Is there a gap in a qubit chain with the move 101 ↔ 110?

Each site of an infinite chain has the states |0⟩, |1⟩, and H = Σhᵢ, where hᵢ acts on 3 consecutive sites as P₁ + 2P₂, with orthogonal projectors on
P₁: 2|101⟩ − 3|110⟩
P₂: the span of |010⟩, |011⟩, |100⟩
Bound Δ, the infimum of the positive spectrum over all finite defects and domain walls between zero-energy states.

All bounds are rounded outwards (lower ones down, upper ones up). The percentage width comes from the printed bounds, as does the percentage after “at least”, which is rounded down.

The moves conserve the count N(1). Up to period 3, the repeating patterns on which no term acts are 0 and 1.

Upper bounds. H maps a finite defect in such patterns only to other shapes and positions of it, and any positive level among these is at least Δ (z is the Bloch phase per step, tried at ±1). A search of hundreds of defects for low levels gave these examples:
- …000 11 000… and …000 101 000… form a closed class, which stays in place. On it 13H = [[61,−6], [−6,82]]. Here the lowest level is (143 − 3√65)/26 ≤ 4.570.
- …111 0 111… only hops, in steps of 1. On it 13H = 39 − 6z − 6z⁻¹. At z = 1 this is 27/13.
- …000 111… cannot move. On it H = 2.

On 4 sites, h₁+h₂ splits the strings on which it acts into connected classes:
0010 (and 4 more with this spectrum): 2
0100: 4
0101 0110 (and 1 more with this spectrum): [[30,−6], [−6,35]]/13, eigenvalues 2, 3
1011 1101 1110: [[30,−6,0], [−6,13,−6], [0,−6,9]]/13, characteristic polynomial 169x³ − 676x² + 705x − 162, eigenvalues 0.320, 1.21, 2.47

On 5 sites, h₁+h₂+h₃ has these classes:
00010 (and 5 more with this spectrum): 2
00100 (and 4 more with this spectrum): 4
00101 00110: [[30,−6], [−6,35]]/13, eigenvalues 2, 3
01010 01100: [[56,−6], [−6,61]]/13, eigenvalues 4, 5
01011 01101 01110: [[56,−6,0], [−6,39,−6], [0,−6,35]]/13, characteristic polynomial 169x³ − 1690x² + 5437x − 5628, eigenvalues 2.32, 3.21, 4.47
10100 11000: [[56,−6], [−6,35]]/13, characteristic polynomial 13x² − 91x + 148, eigenvalues (91 − 3√65)/26, (91 + 3√65)/26
10101 10110 11001 11010 11100: [[34,−6,−6,0,0], [−6,39,0,−6,0], [−6,0,35,0,0], [0,−6,0,39,−6], [0,0,0,−6,35]]/13, eigenvalues 2, 2.31, 2.79, 3.21, …
10111 11011 11101 11110: [[30,−6,0,0], [−6,39,−6,0], [0,−6,13,−6], [0,0,−6,9]]/13, characteristic polynomial 169x⁴ − 1183x³ + 2697x² − 2241x + 486, eigenvalues 0.330, 1.25, 2.12, 3.31

A short certificate, checked exactly, is M = 0.9{h₁,h₂} + 0.1{h₂,h₃} + {h₁,h₃} + ΣᵢΣ_P aᵢ(P) g(P) Pᵢ ≥ 0, where h = Σg(P) P:
projector | g | a₁, a₂, a₃ | g − Σa
P₁ | 1 | −1.6, 0.6, 0.03 | 1.97
P₂ | 2 | 0.01, 0.01, 0.01 | 1.97
The anticommutators have total weight 1 at each distance up to 2, as in H², and farther terms commute and have products ≥ 0. So the translates of M add up to at most H² − 1.97H, and Δ ≥ 1.97.

Lower bounds. Let εₘ be the least nonzero level of m consecutive terms with open ends. Terms more than 2 apart commute, so their products are ≥ 0, and ‖h‖ ≤ 2. Squaring the block and adding its translates, as Knabe did, then gives Δ ≥ (mεₘ − 2² × 2)/(m − 2), which no length below makes positive. More flexibly, a semidefinite program makes Σᵢⱼhᵢhⱼ/(m − |i − j|) − γΣhᵢ/m + Y⊗1 − 1⊗Y ≥ 0 on the block, where Y acts on the excited states of m − 1 terms, within each class of strings that they connect. Over all translates Y cancels and only distant products are missing, so H² ≥ γH and Δ ≥ γ.
m | largest matrix | εₘ ≥ | in the class of | unknowns in Y | γ | seconds
3 | 5 | 0.3295 | 10111 | 18 | 1.99999 | 0.05
4 | 9 | 0.3298 | 101111 | – | not run | 0.01
5 | 14 | 0.3298 | 1011111 | – | not run | 0.02
6 | 28 | 0.3298 | 10111111 | – | not run | 0.04
7 | 48 | 0.3298 | 101111111 | – | not run | 0.07
8 | 90 | 0.3298 | 1011111111 | – | not run | 0.1
9 | 165 | 0.3298 | 10111111111 | – | not run | 0.2

What mattered at m = 3. Each version of that inequality is limited by a worst block state (uncertified), whose products at distance 0, 1, … add up to about the best γ, in units of its energy. With Y = 0 it has 1, 61, 38% of its energy on successive terms, whereas Y forces equal shares.
version | % of its energy in the leading parts of h | products by distance | γ
Y = 0 | P₁: 94, P₂: 6 | 1.0632, −1.1546, 0.1512 | 0.0597
full | P₂: 100 | 2.000, ≈0, ≈0 | 1.99999

So 1.99999 ≤ Δ ≤ 2, a width of under 0.001% of the upper bound. The level ε₉ ≤ 0.3299, with ≈0, ≈0, ≈0, ≈0, ≈0, <1, 2, 62, 36% of its energy on successive terms, lies at least 83% below Δ: the ends put it inside the bulk gap.